Band minimum with Rashba spin–orbit coupling and a Zeeman term, in a rectangular lattice with plane group p2mm

A spin-½ particle in the infinite plane has H = p² + 0.5 p₁σy − 0.5 p₂σx + 0.05 σz + V, where p₁ and p₂ are the components of −i∇ along ∇x and across it (on the side of ∇y), and

V = 0.6 C₁ − 0.5 C₂
C₁ = cos y
C₂ = cos x cos y

The coordinates are the phases bᵢ·r of the cell's reciprocal basis, so ∇² = ∂x² + 1.5∂y², with energies in units of ħ²b₁²/2m. Reciprocal vectors G = (h, j) have integer entries, and |G|² = h² + 1.5j². Bound its least energy E₁ over all Bloch vectors.

Bounds are rounded outwards (lower ones down, upper ones up), and squared distances are rounded up. Percentages come from the printed numbers.

Term by term, V ≥ v = −(0.6×1 + 0.5×1) = −1.1. First bound E₀, the least energy of p² + V, whose eigenfunction is positive and so fully symmetric.

function | t = p² | mean square
f₁ = 1 | 0 | 1
f₂ = cos x | 1 | 1/2
f₃ = cos y | 1.5 | 1/2
f₄ = cos x cos y | 2.5 | 1/4
f₅ = cos 2y | 6 | 1/2
f₆ = cos x cos 2y | 7 | 1/4

C₁f₁ = f₃
C₂f₁ = f₄
Vf₁ = 0.6 f₃ − 0.5 f₄
C₁f₃ = (1/2) f₁ + (1/2) f₅
C₂f₃ = (1/2) f₂ + (1/2) f₆
Vf₃ = 0.3 f₁ − 0.25 f₂ + 0.3 f₅ − 0.25 f₆

Orthogonal to f₁ and f₃, p² + V ≥ t + v ≥ 1 − 1.1 = −0.1. So E = −0.205 is a lower bound if the Schur complement of p² + V − E on f₁ and f₃ is nonnegative. Each other function lowers that by at most the product of its couplings over t + v − E, which leaves [[a, b], [b, c]], with
a = 0.205 − 0.0625/1.605 ≥ 0.166
c = 0.8525 − 0.03125/0.105 − 0.045/5.105 − 0.015625/6.105 ≥ 0.5435
b = 0.3
As a > 0 and ac ≥ b², E₀ ≥ −0.205. From above, f₁ + u f₃ has energy (0.6 u + 0.75 u²)/(1 + 0.5 u²), and u = −0.37 gives E₀ ≤ −0.111. More functions give −0.14632 ≤ E₀ ≤ −0.14631.

Without V the least energy is min [p² − √(0.25 p² + 0.0025)] = −0.0725, so E₁ ≥ −1.1725. Multiplying the minimizing spinor plane wave by that eigenfunction gives E₁ ≤ E₀ − 0.0725 ≤ −0.2188. Completing squares, H = (p₁ + 0.25σy)² + (p₂ − 0.25σx)² − 0.125 + 0.05σz + V. A gauge field, even a matrix one, can't bring the kinetic energy below that of the spinor's modulus, so this diamagnetic inequality gives E₁ ≥ E₀ − 0.125 − 0.05 ≥ −0.3214. Or give a share s of p² to the spin terms and the rest to V, and add the two parts' least energies. These rows include the best of s = 0.1, 0.2, …, 0.9:

s | spin part ≥ | lattice part ≥ | E₁ ≥
0.2 | −0.3145 | −0.1828 | −0.4973
0.4 | −0.1603 | −0.2413 | −0.4016
0.6 | −0.1102 | −0.3427 | −0.4529

V's symmetries, with the spin turned to match and time reversed for each reflection, leave 1/4 of the zone, a quadrilateral with corners Γ = (0, 0), X = (1/2, 0), Y = (0, 1/2) and S = (1/2, 1/2). Keep 82 spinor waves, and use H ≥ p² − 0.5 |p| − 1.15 on the rest, with |p| ≥ |G| − max |k|, in a Schur complement at energy 0.7, to get a lower matrix. Cut the domain into cells, and let μ be the lower matrix's least eigenvalue at k, which is at most the lowest band there. For any point c, μ − |k − c|² is concave in k, so its least value at the corners bounds the whole cell. With rounded entries, eight triangles give E₁ ≥ −0.2584:

corners | μ there | c | squared distance to c | least difference
Γ, (0, 1/4), (1/8, 1/8) | −0.2211, −0.2252, −0.2339 | (0.01, 0.13) | 0.0255, 0.0217, 0.0133 | −0.2472
Γ, (1/4, 0), (1/8, 1/8) | −0.2211, −0.2377, −0.2339 | (0.16, 0.03) | 0.0270, 0.0095, 0.0148 | −0.2487
(0, 1/4), Y, (1/4, 1/4) | −0.2252, −0.1713, −0.2194 | (0.11, 0.3) | 0.0159, 0.0721, 0.0234 | −0.2434
(1/8, 1/8), (0, 1/4), (1/4, 1/4) | −0.2339, −0.2252, −0.2194 | (0.11, 0.2) | 0.0087, 0.0159, 0.0234 | −0.2428
(1/8, 1/8), (1/4, 0), (1/4, 1/4) | −0.2339, −0.2377, −0.2194 | (0.25, 0.1) | 0.0166, 0.0150, 0.0338 | −0.2532
(1/4, 0), X, (1/4, 1/4) | −0.2377, −0.1910, −0.2194 | (0.28, 0.1) | 0.0159, 0.0634, 0.0347 | −0.2544
(1/4, 1/4), Y, S | −0.2194, −0.1713, −0.1185 | (0.2, 0.36) | 0.0207, 0.0694, 0.1194 | −0.2407
(1/4, 1/4), X, S | −0.2194, −0.1910, −0.1185 | (0.43, 0.2) | 0.0362, 0.0649, 0.1399 | −0.2584

Ritz's value at about (0.223, 0), found by the bisection below, gives E₁ ≤ −0.238204. The slack is the distance to the best upper bound, as a share of E₀ − E₁ ≈ 0.0919. Now bisect the worst cell repeatedly, each half keeping its parent's bound if that is better. Here the corner values and distances aren't rounded.

method | E₁ ≥ | slack | time
diamagnetic | −0.3214 | 91% | –
sharing, s = 0.4 | −0.4016 | 178% | –
two triangles | −0.3305 | 100% | 42 ms
eight triangles | −0.2565 | 20% | 0.2 s
30 triangles | −0.2393 | 1.2% | 0.9 s
120 triangles | −0.238205 | 0.0011% | 3.5 s

So −0.238205 ≤ E₁ ≤ −0.238204. At Γ the band is at least −0.2211, so the minimum isn't there. The spin terms gain between 1.26 and 1.27 times what they do without V. At other couplings:

spin–orbit terms times | E₀ − E₁ | without V | a near-best k
0.5 | [0.0555, 0.0556] | 0.0500 | (0, 0)
1 | [0.0918, 0.0919] | 0.0725 | (0.22, 0)
1.5 | [0.1871, 0.1872] | 0.1451 | (0.34, 0.13)